Temple's inequality for a lattice exciton on two tetrahedra that share an edge

The bonds ⟨ij⟩ are 1–2, 1–3, 1–4, 2–3, 2–4, 3–4, 3–5, 3–6, 4–5, 4–6, 5–6. An electron hops with amplitude −t and a hole with −t′. They have energy U on the same site and V on bonded sites. Enclose the lowest eigenvalue E₀ for
  (a) t = 2; t′ = 3; U = −2; V = −1
  (b) t = 1; t′ = 1; U = −2; V = 0

Bounds on energies and overlaps are rounded outwards (lower ones down, upper ones up). Percentages come from the rounded numbers as printed.

(a) Let ψ depend on the particles' sites, in the order named. No off-diagonal element is positive, so by Perron–Frobenius some ground state is nonnegative and has every symmetry. Up to the site permutations (1 5 2 6), (1 2) and (3 4), the amplitudes (with their weights) are ψ₁ on [1,1] (4), ψ₂ on [1,2] (4), ψ₃ on [1,3] (8), ψ₄ on [1,5] (8), ψ₅ on [3,1] (8), ψ₆ on [3,3] (2), ψ₇ on [3,4] (2). The weight w counts the configurations that share an amplitude. H is symmetric for the squared norm Σ wψ², and ⟨H⟩ = Σ wψ(Hψ)/Σ wψ². On the amplitudes, H acts as
  (Hψ)₁ = −2ψ₁ − 5ψ₂ − 6ψ₃ − 4ψ₅
  (Hψ)₂ = −5ψ₁ − ψ₂ − 6ψ₃ − 4ψ₅
  (Hψ)₃ = −3ψ₁ − 3ψ₂ − 6ψ₃ − 6ψ₄ − 2ψ₆ − 2ψ₇
  (Hψ)₄ = −6ψ₃ − 5ψ₄ − 4ψ₅
  (Hψ)₅ = −2ψ₁ − 2ψ₂ − 4ψ₄ − 6ψ₅ − 3ψ₆ − 3ψ₇
  (Hψ)₆ = −8ψ₃ − 12ψ₅ − 2ψ₆ − 5ψ₇
  (Hψ)₇ = −8ψ₃ − 12ψ₅ − 5ψ₆ − ψ₇

Delete row and column 5. What is left maps (3, 3, 5, 3, 4, 4) to (−51, −48, −82, −45, −68, −64), so none of its levels is below the smallest entry-by-entry ratio of the second vector to the first (Barta). By interlacing, the second level of these equations is at least β = −17. Then ⟨(H − E₀)(H − β)⟩ ≥ 0 gives E₀ ≥ ⟨H⟩ − σ²/(β − ⟨H⟩), for a state of variance σ² with ⟨H⟩ < β (Temple), while E₀ ≤ ⟨H⟩.

ψ = (2, 2, 3, 2, 3, 4, 4) has Hψ = (−44, −42, −58, −40, −58, −88, −84), and
  ⟨ψ|ψ⟩ = 16 + 16 + 72 + 32 + 72 + 32 + 32 = 272
  ⟨ψ|Hψ⟩ = −352 − 336 − 1392 − 640 − 1392 − 704 − 672 = −5488
  ⟨Hψ|Hψ⟩ = 7744 + 7056 + 26912 + 12800 + 26912 + 15488 + 14112 = 111024
So ⟨H⟩ = −5488/272 = −343/17 ≤ −20.1764 and σ² = 111024/272 − (5488/272)² ≈ 1.0865. In terms of the three sums, Temple's bound is (β⟨ψ|Hψ⟩ − ⟨Hψ|Hψ⟩)/(β⟨ψ|ψ⟩ − ⟨ψ|Hψ⟩), so E₀ ≥ [−17·(−5488) − 111024]/[−17·272 + 5488] = −554/27 ≥ −20.5186.

ψ = (8, 8, 11, 7, 11, 16, 15) has Hψ = (−166, −158, −218, −145, −219, −327, −315), and
  ⟨ψ|ψ⟩ = 256 + 256 + 968 + 392 + 968 + 512 + 450 = 3802
  ⟨ψ|Hψ⟩ = −5312 − 5056 − 19184 − 8120 − 19272 − 10464 − 9450 = −76858
  ⟨Hψ|Hψ⟩ = 110224 + 99856 + 380192 + 168200 + 383688 + 213858 + 198450 = 1554468
So ⟨H⟩ = −76858/3802 ≤ −20.2151 and σ² = 1554468/3802 − (76858/3802)² ≈ 0.2031. Then E₀ ≥ [−17·(−76858) − 1554468]/[−17·3802 + 76858] ≥ −20.2784. This state's squared overlap with the ground state is at least (β − ⟨H⟩)/(β − E₀) (Eckart), and so by the lower bound at least 0.980.

Hence −20.2784 ≤ E₀ ≤ −20.2151, a gap of 0.35% of the trial energy's depth below the best unsymmetrized configuration (at −2). Numerically (uncertified) E₀ ≈ −20.2234, so the lower bound has 87% of the slack.

(b) Now
  (Hψ)₁ = −2ψ₁ − 2ψ₂ − 2ψ₃ − 2ψ₅
  (Hψ)₂ = −2ψ₁ − 2ψ₃ − 2ψ₅
  (Hψ)₃ = −ψ₁ − ψ₂ − 2ψ₃ − 2ψ₄ − ψ₆ − ψ₇
  (Hψ)₄ = −2ψ₃ − 2ψ₄ − 2ψ₅
  (Hψ)₅ = −ψ₁ − ψ₂ − 2ψ₄ − 2ψ₅ − ψ₆ − ψ₇
  (Hψ)₆ = −4ψ₃ − 4ψ₅ − 2ψ₆ − 2ψ₇
  (Hψ)₇ = −4ψ₃ − 4ψ₅ − 2ψ₆

Delete row and column 5. What is left maps (3, 3, 4, 2, 5, 4) to (−20, −14, −27, −12, −34, −26), so β = −34/5.

ψ = (2, 1, 2, 1, 2, 4, 3) has Hψ = (−14, −12, −16, −10, −16, −30, −24), and
  ⟨ψ|ψ⟩ = 16 + 4 + 32 + 8 + 32 + 32 + 18 = 142
  ⟨ψ|Hψ⟩ = −112 − 48 − 256 − 80 − 256 − 240 − 144 = −1136
  ⟨Hψ|Hψ⟩ = 784 + 576 + 2048 + 800 + 2048 + 1800 + 1152 = 9208
So ⟨H⟩ = −1136/142 = −8 and σ² = 9208/142 − (1136/142)² ≈ 0.8451. Then E₀ ≥ [−(34/5)·(−1136) − 9208]/[−(34/5)·142 + 1136] = −618/71 ≥ −8.7043.

ψ = (8, 6, 9, 6, 9, 16, 13) has Hψ = (−64, −52, −73, −48, −73, −130, −104), and
  ⟨ψ|ψ⟩ = 256 + 144 + 648 + 288 + 648 + 512 + 338 = 2834
  ⟨ψ|Hψ⟩ = −2048 − 1248 − 5256 − 2304 − 5256 − 4160 − 2704 = −22976
  ⟨Hψ|Hψ⟩ = 16384 + 10816 + 42632 + 18432 + 42632 + 33800 + 21632 = 186328
So ⟨H⟩ = −22976/2834 ≤ −8.1072 and σ² = 186328/2834 − (22976/2834)² ≈ 0.0195. Then E₀ ≥ [−(34/5)·(−22976) − 186328]/[−(34/5)·2834 + 22976] ≥ −8.1223. This state's squared overlap with the ground state is at least 0.988.

Hence −8.1223 ≤ E₀ ≤ −8.1072, a gap of 0.25% of the trial energy's depth below the best unsymmetrized configuration (at −2). Numerically E₀ ≈ −8.1096, so the lower bound has 84% of the slack.